The magnetization curve of the spin-(½, 1) Heisenberg sawtooth chain

Each cell n ∈ ℤ has spins aₙ and bₙ of lengths ½ and 1 (ħ = 1), and

H = H₀ − h Sᶻ_total, with H₀ = Σₙ [aₙ·bₙ + bₙ·aₙ₊₁ − 0.75 aₙ·aₙ₊₁].

Bound M, the ground state's Sᶻ per cell, for h ≥ 0.

Bounds on energies, M and h are rounded outwards (lower ones down, upper ones up). Widths come from the printed bounds.

Let e(h) be the ground-state energy per cell. At h = 1.25, the translates of

K = 0.3 a₁·b₁ + 0.7 a₂·b₂ + 0.7 b₁·a₂ + 0.3 b₂·a₃ − 0.375 a₁·a₂ − 0.375 a₂·a₃ − 0.35 aᶻ₁ − 0.55 aᶻ₂ − 0.35 aᶻ₃ − 0.625 bᶻ₁ − 0.625 bᶻ₂

add up to H. The lowest sectors of K begin at −1.476 for total Sᶻ = −½ (18 states), −2.250 for ½ (18), −2.245 for 3/2 (12) and −2.090 for 5/2 (5). So e(1.25) ≥ −2.250.

Below, L ≤ e comes in the same way from clusters of up to nine spins, with optimized weights. These are separate certificates, which are not printed, and L(1.25) = −2.2276 improves on the bound from K. A matrix-product state with ⟨H₀⟩ ≤ ε and magnetization m (both rounded safely) gives e ≤ U = ε − hm, rounded up. Reversing all spins shows that M ≥ 0 for h > 0. A ground state at h is a trial state at h′, so (h′ − h)M ≤ U(h) − L(h′), and the best h′ on each side gives the last column. A cluster certificate proves M = 1.5 for h > 3.001.

h | ε | m | U | L | proved M
0 | −1.5986 | 0.5 | −1.5986 | −1.61 | within ±0.51
0.25 | −1.5986 | 0.5 | −1.7236 | −1.728 | 0.454 to 0.504
0.5 | −1.5986 | 0.5 | −1.8486 | −1.8522 | 0.482 to 0.506
0.75 | −1.5986 | 0.5 | −1.9736 | −1.9766 | 0.491 to 0.508
1 | −1.5986 | 0.5 | −2.0986 | −2.1016 | 0.494 to 0.513
1.25 | −1.5986 | 0.5 | −2.2236 | −2.2276 | 0.495 to 0.526
1.5 | −1.5986 | 0.5 | −2.3486 | −2.355 | 0.496 to 0.582
1.75 | −1.4447 | 0.5899 | −2.477 | −2.49401 | 0.50 to 0.75
2 | −1.1517 | 0.7468 | −2.6453 | −2.663 | 0.60 to 0.90
2.25 | −0.8658 | 0.8814 | −2.8489 | −2.869 | 0.74 to 1.02
2.5 | −0.5316 | 1.022 | −3.0866 | −3.102 | 0.87 to 1.14
2.75 | −0.0986 | 1.1866 | −3.3617 | −3.3715 | 1.03 to 1.31
3 | 0.81251 | 1.5 | −3.68749 | −3.68751 | 1.26 to 1.5
3.25 | 0.8125 | 1.5 | −4.0625 | −4.0625 | 1.5

The trial energy −1.5986 − 0.5h exceeds L(0) by at most 0.0114 and L(1.5) by at most 0.0064, so 0.5 − 0.0114/h ≤ M ≤ 0.5 + 0.0064/(1.5 − h) in between. For 0.375 ≤ h ≤ 1.125, this keeps M within 0.469 to 0.518, where 1/2 is 1/3 of saturation. The trial state at h = 0 has, averaged over n, ⟨aᶻₙ⟩ = −0.316, ⟨bᶻₙ⟩ = 0.816, ⟨aₙ·bₙ⟩ = −0.724, ⟨bₙ·aₙ₊₁⟩ = −0.724 and ⟨aₙ·aₙ₊₁⟩ = 0.201.

At h = 0.75, the rows 0.25 and 1.25 give (−1.728 + 1.9736)/0.5 ≤ M ≤ (−1.9736 + 2.2276)/0.5. That interval depends on the cluster (a run of sites in the order a₁, b₁, a₂, …) as follows.

best of up to three clusters of each length, by the sum of both L | L(0.25) | L(1.25) | M(0.75) | width, as a part of saturation | time
a₁b₁a₂ | −2.198 | −2.409 | 0 to 0.88 | 59% | 0.03 s
a₁…b₂ | −1.813 | −2.314 | 0.32 to 0.69 | 25% | 0.06 s
b₁…b₃ | −1.746 | −2.269 | 0.45 to 0.60 | 10% | 0.1 s
a₁…b₃ | −1.746 | −2.247 | 0.455 to 0.547 | 6.1% | 0.2 s
b₁…b₄ | −1.7325 | −2.238 | 0.482 to 0.529 | 3.1% | 0.4 s
a₁…b₄ | −1.7322 | −2.2318 | 0.482 to 0.517 | 2.3% | 2 s
first table (up to 9 spins) | −1.728 | −2.2276 | 0.491 to 0.508 | 1.1% | 2 s

The rounded table can't prove an exactly flat plateau, but it limits how wide one can be. A state of magnetization M has ⟨H₀⟩ ≥ L + hM for every row of the first table. To be a ground state it must lie at or below every trial energy, which is possible only between the fields listed here for chosen values of M.

M | ⟨H₀⟩ ≥ | lowest h | highest h
0 | −1.61 | 0 | (−1.5986 + 1.61)/0.5 ≤ 0.03
1/2 | −1.6016 | 0 | (−1.4447 + 1.6016)/(0.5899 − 0.5) ≤ 1.75
1 | −0.602 | (−0.602 + 0.8658)/(1 − 0.8814) ≥ 2.22 | (−0.0986 + 0.602)/(1.1866 − 1) ≤ 2.70